The one-dimensional soft-Coulomb model of [He–H–He]⁺

Four electrons on a continuous line repel by w(r) = 1/√(r² + 1), in atomic units. Fixed nuclei of charges 2, 1 and 2 at x = −2, 0 and 2 attract each with v(x) = −2/√((x + 2)² + 1) − 1/√(x² + 1) − 2/√((x − 2)² + 1). E is the lowest triplet, and E′ the second triplet. Nuclear repulsion is not included.

Bounds, including those on v, orbital energies and Onsager's cost, are rounded outwards (lower ones down, upper ones up). Gaps and the percentage recovered come from the printed numbers.

Cutting the line at ±14 with Neumann conditions can only lower E, and v ≥ −0.363 outside. With one, two, three or four electrons out there, their repulsion dropped and the rest bounded as below, the energy is at least −6.407 − 0.363 = −6.770, −4.870 − 2 × 0.363 = −5.596, −2.699 − 3 × 0.363 = −3.788 or −4 × 0.363 = −1.452. So a lower bound for |x| < 14 holds on the whole line, up to −6.770.

At the nuclei, v(0) = −2/√5 − 1 − 2/√5 = −2.789 and v(2) = −2/√17 − 1/√5 − 2 = −2.932. Inside the cuts, orbitals 1 to 5 have energies of at least −2.699, −2.437, −1.954, −1.456, −1.113. Dropping w gives E ≥ −2 × 2.699 − 2.437 − 1.954 = −9.789.

Onsager: w is positive definite, so the four electrons with countercharges 1.2, 1 and 1.2 at −2, 0 and 2 have energy ≥ 0, self-terms included. In place of their repulsion, v becomes −0.8/√((x + 2)² + 1) − 0.8/√((x − 2)² + 1), at a cost of ½(4 + 1.2² + 1² + 1.2²)w(0) + 2.4w(2) + 1.44w(4) ≤ 5.363. The new levels inside the cuts give E ≥ −2 × 0.784 − 0.648 − 0.356 − 5.363 = −7.935, recovering 69% of w's effect (about 2.69).

A preliminary trial state gives E ≤ −7.08. Bazley's inequality w ≥ P[P(w + c)⁻¹P]⁻¹P − c holds for any projection P and shift c > 0. If P keeps the orbital products with energy under the cutoff −7.08 + 6c, all others stay at or above −7.08, and a finite matrix gives the bound. Projected singly, the pairs in the orbitals (1,1,2,3), even or odd under exchange, would trade means for harmonic means:
pair | number | ⟨w⟩ | 1/⟨1/(w + 0.02)⟩ − 0.02
(1,1) even | 1 | 0.619 | 0.517
(1,2) odd | 1.5 | 0.540 − 0.167 ≈ 0.373 | 0.332
(1,2) even | 0.5 | 0.540 + 0.167 ≈ 0.707 | 0.627
(1,3) odd | 1.5 | 0.518 − 0.084 ≈ 0.434 | 0.385
(1,3) even | 0.5 | 0.518 + 0.084 ≈ 0.602 | 0.435
(2,3) odd | 1 | 0.496 − 0.109 ≈ 0.387 | 0.303
First order is about −9.789 + 0.619 + 1.5 × 0.373 + 0.5 × 0.707 + 1.5 × 0.434 + 0.5 × 0.602 + 0.387 ≈ −6.918. The cutoff −6.96 keeps 141 triplets and gives −7.115. The best trial state's main configurations in the first eight orbitals have these uncertified weights.
orbitals | energy | in that matrix's lowest state | in the best trial state
(1,1,2,3) | −2 × 2.699 − 2.437 − 1.954 = −9.789 | 0.8003 | 0.7926
(1,1,2,5) | −2 × 2.699 − 2.437 − 1.113 = −8.948 | 0.0931 | 0.0970
(1,1,3,4) | −2 × 2.699 − 1.954 − 1.456 = −8.808 | 0.0529 | 0.0554
(1,2,2,4) | −2.699 − 2 × 2.437 − 1.456 = −9.029 | 0.0217 | 0.0215
(1,2,3,3) | −2.699 − 2.437 − 2 × 1.954 = −9.044 | 0.0197 | 0.0186
(2,2,3,4) | −2 × 2.437 − 1.954 − 1.456 = −8.284 | 0.0042 | 0.0043
(1,2,3,5) | −2.699 − 2.437 − 1.954 − 1.113 = −8.203 | 0.0033 | 0.0036
all others | – | 0.0048 | 0.0070

Rayleigh–Ritz with walls at ±14 gives upper bounds, and gaps are relative to w's effect, 2.69.
c | cutoff | Neumann states | lower | upper | gap | time
0.02 | −6.96 | 141 | −7.115 | −7.094 | 0.78% | 0.18 s
0.15 | −6.18 | 367 | −7.1048 | −7.0965 | 0.31% | 0.54 s
0.3 | −5.28 | 965 | −7.1009 | −7.0972 | 0.14% | 2.0 s
So −7.1009 ≤ E ≤ −7.0972. The trial state has ⟨Σw⟩ ≈ 2.50 and largest natural occupations 1.963, 1.022, 0.976, 0.033, with 1.4267, 1.1466 and 1.4267 electrons nearest to x = −2, 0 and 2.

The same method encloses the other state.
state | bound without w (inside the cuts) | main orbitals and weight | lower | upper | minus E
second triplet | −9.527 | (1,2,2,3), 69% | −6.9423 | −6.9377 | [0.1549, 0.1632]

Moving the three nuclei gives:
spacings | nuclear repulsion | that plus E | E′ − E
1, 1 | 4w(1) + 4w(2) = 4.6173 | [−3.7106, −3.7050] | [0.2173, 0.2399]
1.5, 1.5 | 4w(1.5) + 4w(3) = 3.4837 | [−4.1723, −4.1649] | [0.2430, 0.2576]
2, 2 | 4w(2) + 4w(4) = 2.758997 | [−4.3420, −4.3382] | [0.1549, 0.1632]
2.5, 2.5 | 4w(2.5) + 4w(5) = 2.2700 | [−4.4032, −4.3977] | [0.0654, 0.0801]
3.5, 3.5 | 4w(3.5) + 4w(7) = 1.6646 | [−4.4239, −4.4167] | [0.0044, 0.0193]
The total falls at each step outwards.